Lehmann's bounds on four ³A′ levels of BHeH⁶⁺ (isosceles triangle with apex angle 120°, R = 1 bohr)

Two electrons move in the continuum around fixed nuclei: B and He are each a distance R from H, at an angle of 120°, where R = 1. In atomic units Ĥ = h₁ + h₂ + 1/r₁₂, with h = −∇²/2 − 5/r_B − 1/r_H − 2/r_He. Energies omit the nuclear repulsion, 2/1 + 5/1 + 10/1.732 ≈ 12.774. The point group is Cs, with B at (0.54, 0, 0), H at (−0.37, −0.40, 0) and He at (−1.18, 0.20, 0). In the sector ³A′ (totally symmetric), the levels are E₀ ≤ E₁ ≤ …, with each multiplet counted once. Enclose the lowest few together.

Energy bounds are rounded outwards (lower ones and ρ down, upper ones up), and certified gaps are rounded up. Heights above E₀ and their percentages come from the printed bounds.

The states of h below −2.06 are counted by the eigenvalues above 1 of its Birman–Schwinger kernel. Expanding that in 1518 Sturmians, with a bound on the rest, shows that eigenvalue number 19 is at most 0.974, so there are only 18: 13×a′ + 5×a″. Gaussian orbitals |i⟩ approximate those, and 6×a′ + 2×a″ more allow for correlation. Bounds on their residuals prove h ≥ Σ eᵢ|i⟩⟨i| − 2.06(1 − P), where P projects on all 26. These are the main ones used below, with their radius about the centre of charge, their mean inverse distance from each kind of centre (which shows where they sit) and their e:

orbital | √⟨r²⟩ | ⟨1/r_B⟩ | ⟨1/r_H⟩ | ⟨1/r_He⟩ | e
1a′ | 0.636 | 4.99 | 1.01 | 0.58 | −14.667
2a′ | 0.951 | 1.05 | 1.66 | 1.39 | −6.663
3a′ | 1.10 | 1.18 | 1.11 | 0.90 | −5.261
4a′ | 1.2 | 1.10 | 0.95 | 1.41 | −4.770
5a′ | 1.4 | 1.32 | 0.65 | 0.52 | −4.609
6a′ | 1.5 | 0.80 | 0.97 | 0.80 | −3.503
7a′ | 1.9 | 0.64 | 0.76 | 0.63 | −3.089
8a′ | 1.8 | 0.67 | 0.66 | 0.53 | −2.898

Without repulsion a configuration has its bare energy, the sum of its e. A state with an electron outside P is only known to lie above −14.667 − 2.06 = −16.727, a ceiling on every bound from these orbitals. Bazley's projection restores part of the repulsion: by Cauchy–Schwarz, 1/r₁₂ is at least the operator that is (Q r₁₂ Q)⁻¹ on a set Q of configurations and 0 elsewhere, so that replacement lowers every level.

Alone in Q, a configuration is lifted by 1/⟨r₁₂⟩, which is less than its true ⟨1/r₁₂⟩, while the others stay at their bare energies. The lowest few are:

sector | configuration | bare | ⟨r₁₂⟩ | bare + 1/⟨r₁₂⟩ | ⟨1/r₁₂⟩
³A′ | 1a′ 2a′ | −14.667 − 6.663 = −21.330 | 1.275 | −20.55 | 0.925
³A′ | 1a′ 3a′ | −14.667 − 5.261 = −19.928 | 1.158 | −19.06 | 1.07
³A′ | 1a′ 4a′ | −14.667 − 4.770 = −19.437 | 1.366 | −18.70 | 0.973
³A′ | 1a′ 5a′ | −14.667 − 4.609 = −19.276 | 1.166 | −18.42 | 1.02
³A′ | 1a′ 6a′ | −14.667 − 3.503 = −18.170 | 1.617 | −17.55 | 0.760
³A′ | 1a′ 7a′ | −14.667 − 3.089 = −17.756 | 1.979 | −17.25 | 0.608
³A′ | 1a′ 8a′ | −14.667 − 2.898 = −17.565 | 1.725 | −16.99 | 0.671

That projection supplies a ρ ≤ Eₙ. Take the lowest n Ritz functions ψ of K correlated Gaussians, with upper bounds λ and residuals r = (Ĥ − λ)ψ. If their matrix of (Ĥ − x)(Ĥ − ρ) has k negative eigenvalues, then at least k levels lie between x and ρ, so Eₙ₋ₖ > x. That is Lehmann's bound. Even with half its kinetic energy, h is certified to stay above −30. So with T the electrons' kinetic energy and any s > 0, Ĥ + c ≥ (T + s)/2 for c = 60 + s/2. Dividing the product by Ĥ + c gives a weighted bound, in which (ρ + c)μ takes the place of ‖r‖² when x is near λ, for a certified μ ≥ 2⟨r|(T + s)⁻¹|r⟩. For comparison, "one by one" estimates the gap from applying that to single functions from the top down, each taking as its ρ the better of the result for the level above and Bazley's bound on it.

³A′ has 19·18/2 (a′⊗a′) + 7·6/2 (a″⊗a″) = 192 configurations. With Q made from the lowest orbitals:

orbitals | size of Q | E₀ ≥ | E₁ ≥ | E₂ ≥ | E₃ ≥ | E₄ ≥
2 | 1 | −20.546 | −19.928 | −19.437 | −19.276 | −18.170
3 | 3 | −20.539 | −19.437 | −19.276 | −19.039 | −18.170
6 | 10 | −20.505 | −19.046 | −18.603 | −18.390 | −18.170
9 | 22 | −20.497 | −19.032 | −18.600 | −18.386 | −17.565
13 | 42 | −20.497 | −19.017 | −18.592 | −18.384 | −17.521
18 | 88 | −20.492 | −19.008 | −18.566 | −18.356 | −17.506
22 | 135 | −20.483 | −18.977 | −18.553 | −18.350 | −17.470
26 | 192 | −20.467 | −18.958 | −18.503 | −18.293 | −17.464

Take n = 4, ρ = −17.464, s = 20 and c = 70. In brackets is each Ritz value's gap to its weighted lower bound, with both rounded outwards:

K | λ₀ | λ₁ | λ₂ | λ₃ | seconds
8 | −19.873 (38.925) | −18.305 (37.036) | −17.793 (26.834) | −17.703 (16.220) | 0.5
16 | −20.271 (12.699) | −18.676 (12.710) | −18.251 (10.283) | −18.115 (6.782) | 1
32 | −20.413 (3.645) | −18.862 (4.027) | −18.405 (3.702) | −18.246 (2.224) | 2.1
64 | −20.448 (0.241) | −18.924 (0.646) | −18.466 (0.921) | −18.266 (0.683) | 5.0
128 | −20.453 (0.038) | −18.932 (0.117) | −18.474 (0.159) | −18.271 (0.120) | 14
256 | −20.4548 (0.0048) | −18.934 (0.018) | −18.475 (0.026) | −18.272 (0.022) | 48

At K = 256, the certified gaps compare with the estimates from the matrix's diagonal alone:

level | ‖r‖²/(ρ − λ) | unweighted gap | μ(ρ + c)/(ρ − λ) | weighted gap | one by one
E₀ | 6.14/2.9908 ≈ 2.1 | 14 | 0.000270·52.536/2.9908 ≈ 0.0047 | 0.0048 | 0.0092
E₁ | 8.11/1.470 ≈ 5.5 | 12 | 0.000478·52.536/1.470 ≈ 0.017 | 0.018 | 0.057
E₂ | 11.2/1.011 ≈ 11 | 5.4 | 0.000477·52.536/1.011 ≈ 0.025 | 0.026 | 0.14
E₃ | 12.6/0.808 ≈ 16 | 4.3 | 0.000325·52.536/0.808 ≈ 0.021 | 0.022 | 0.021

Unweighted, λ − ‖r‖²/(ρ − λ) is lower for the top function (about −34.27) than for the first (−22.55), and counting down from ρ gives the lowest bound to E₀.

level | leading configurations (uncertified) | best enclosure | height above E₀
E₀ | 1a′ 2a′ 97% | [−20.4596, −20.4548] | —
E₁ | 1a′ 3a′ 90%, 1a′ 4a′ 5% | [−18.952, −18.934] | [1.5028, 1.5256] (±0.75%)
E₂ | 1a′ 4a′ 79%, 1a′ 5a′ 10% | [−18.501, −18.475] | [1.9538, 1.9846] (±0.78%)
E₃ | 1a′ 5a′ 86%, 1a′ 4a′ 11% | [−18.293, −18.272] (Bazley's) | [2.1618, 2.1876] (±0.59%)